Lowest level of a dodecomino with free and hard walls

· · · A ·
· · · B C
· D · E ·
F G H I ·
J · K L ·

In the union of these 12 unit squares, a particle has the energy ∫|∇ψ|² + ∮αψ², so that ∂ψ/∂n + αψ = 0 on the boundary. Here α = ∞ (hard, ψ = 0) along the top of C; and α = 0 (free, or Neumann) on every other wall. Bound the lowest eigenvalue λ, in the continuum. Where is the coarse lower bound's slack?

Bounds are rounded outwards (lower ones down, upper ones up). Gaps come from the printed bounds.

Along a straight run of squares, the energy per unit probability is at least the lowest level of an interval with the same length and end coefficients.

direction | runs | length | α at the ends | level ≥
along x | A, D, E, J | 1 | 0, 0 | 0
along x | BC, KL | 2 | 0, 0 | 0
along x | FGHI | 4 | 0, 0 | 0
along y | ABEIL | 5 | 0, 0 | 0
along y | C | 1 | 0, ∞ | 2.4674
along y | DG, FJ, HK | 2 | 0, 0 | 0

No square's two runs are cheaper than A's, so slicing gives only λ ≥ 0.

From above, try a piecewise bilinear ψ with these corner values:

 ·  ·  ·  1  1  ·
 ·  ·  ·  2  0  0
 · 18 19  6  4  1
20 19 17 12 11  ·
20 19 16 15 14  ·
20 20 16 15 15  ·

Summed over A to L, ∫|∇ψ|² = (10 + 120 + 60 + 12 + 268 + 6 + 40 + 76 + 60 + 4 + 6 + 4)/6 = 111 and ∫ψ² = (40 + 384 + 84 + 11994 + 2584 + 13692 + 11362 + 8134 + 6114 + 14044 + 8652 + 7834)/36 = 14153/6. So λ ≤ 666/14153 ≤ 0.04706.

Hersch's method gives each shared edge its own number p, and adds p∫ψ² over that edge to the energy on one side and −p∫ψ² on the other, which changes nothing in total. Each square then separates into intervals with these Robin coefficients at their ends (α at walls), and λ is at least the lowest square's level. The table gives each interval's two coefficients and its ground state, with rounded constants and coordinates measured within the square, and adds up the exact levels, each rounded down.

square | x ends: ground state | y ends: ground state | level ≥
A | (0, 0): 1 | (0.034, 0): cos(0.183(1−y)) | 0.0336
B | (0, 1.428): cos(0.973x) | (−0.693, −0.034): cosh(0.955(1−y) − 0.036) | 0.9463 − 0.9122 = 0.0341
C | (−1.428, 0): cosh(1.56(1−x)) | (0, ∞): cos(πy/2) | −2.4335 + 2.4674 = 0.0339
D | (0, 0): 1 | (0.034, 0): cos(0.183(1−y)) | 0.0336
E | (0, 0): 1 | (−0.388, 0.693): sin(0.181(1−y) + 0.26) | 0.0327
F | (0, 0.069): cos(0.260x) | (−0.034, 0): cosh(0.185(1−y)) | 0.0674 − 0.0344 = 0.0330
G | (−0.069, 0.149): cos(0.261x + 0.26) | (0, −0.034): cosh(0.185y) | 0.0679 − 0.0344 = 0.0335
H | (−0.149, 0.196): cos(0.132x + 0.84) | (0.016, 0): cos(0.126(1−y)) | 0.0175 + 0.0159 = 0.0334
I | (−0.196, 0): cosh(0.458(1−x)) | (−0.087, 0.388): cos(0.492y + 0.17) | −0.2095 + 0.2425 = 0.0330
J | (0, 0): 1 | (0, 0.034): cos(0.183y) | 0.0336
K | (0, 0.05): cos(0.222x) | (0, −0.016): cosh(0.127y) | 0.0491 − 0.0161 = 0.0330
L | (−0.05, 0): cosh(0.225(1−x)) | (0, 0.087): cos(0.291y) | −0.0509 + 0.0845 = 0.0336

Hence λ ≥ 0.0327, set by E. Subdividing tightens this. Each row below uses the optimal p on its grid for the lower bound, and Rayleigh–Ritz with piecewise biquadratic functions for the upper one. Graded parts grow as 1:3:5:… from both ends.

parts per side | numbers p | functions | lower | upper | gap/upper | time
1 | 12 | 70 | 0.0333 | 0.0412 | 19% | 6 ms
2 equal | 72 | 236 | 0.0355 | 0.0402 | 12% | 20 ms
4 graded | 336 | 856 | 0.0376 | 0.0395 | 4.8% | 30 ms
8 graded | 1440 | 3248 | 0.03846 | 0.03918 | 1.8% | 0.1 s
16 graded | 5952 | 12640 | 0.03879 | 0.03908 | 0.74% | 0.6 s

With undivided squares, the best p makes all 12 levels equal, and their Lagrange multipliers act as probabilities. On the best trial state the 12 inequalities have a total slack of 0.03908 − 0.0333 ≈ 0.0058. The shares, uncertified, are:

square | multiplier | trial probability | slack
J | 15.8% | 16.1% | 0.6%
F | 15.1% | 15.4% | 0.2%
D | 13.8% | 14.0% | 3.0%
G | 13.2% | 13.4% | 2.0%
K | 9.8% | 10.1% | 3.0%
H | 10.0% | 10.0% | 12.4%
L | 9.1% | 9.1% | 0.5%
I | 7.3% | 7.3% | 3.6%
E | 3.6% | 3.3% | 17.9%
B | 1.2% | 0.8% | 32.4%
A | 0.9% | 0.4% | 17.4%
C | 0.2% | 0.1% | 7.0%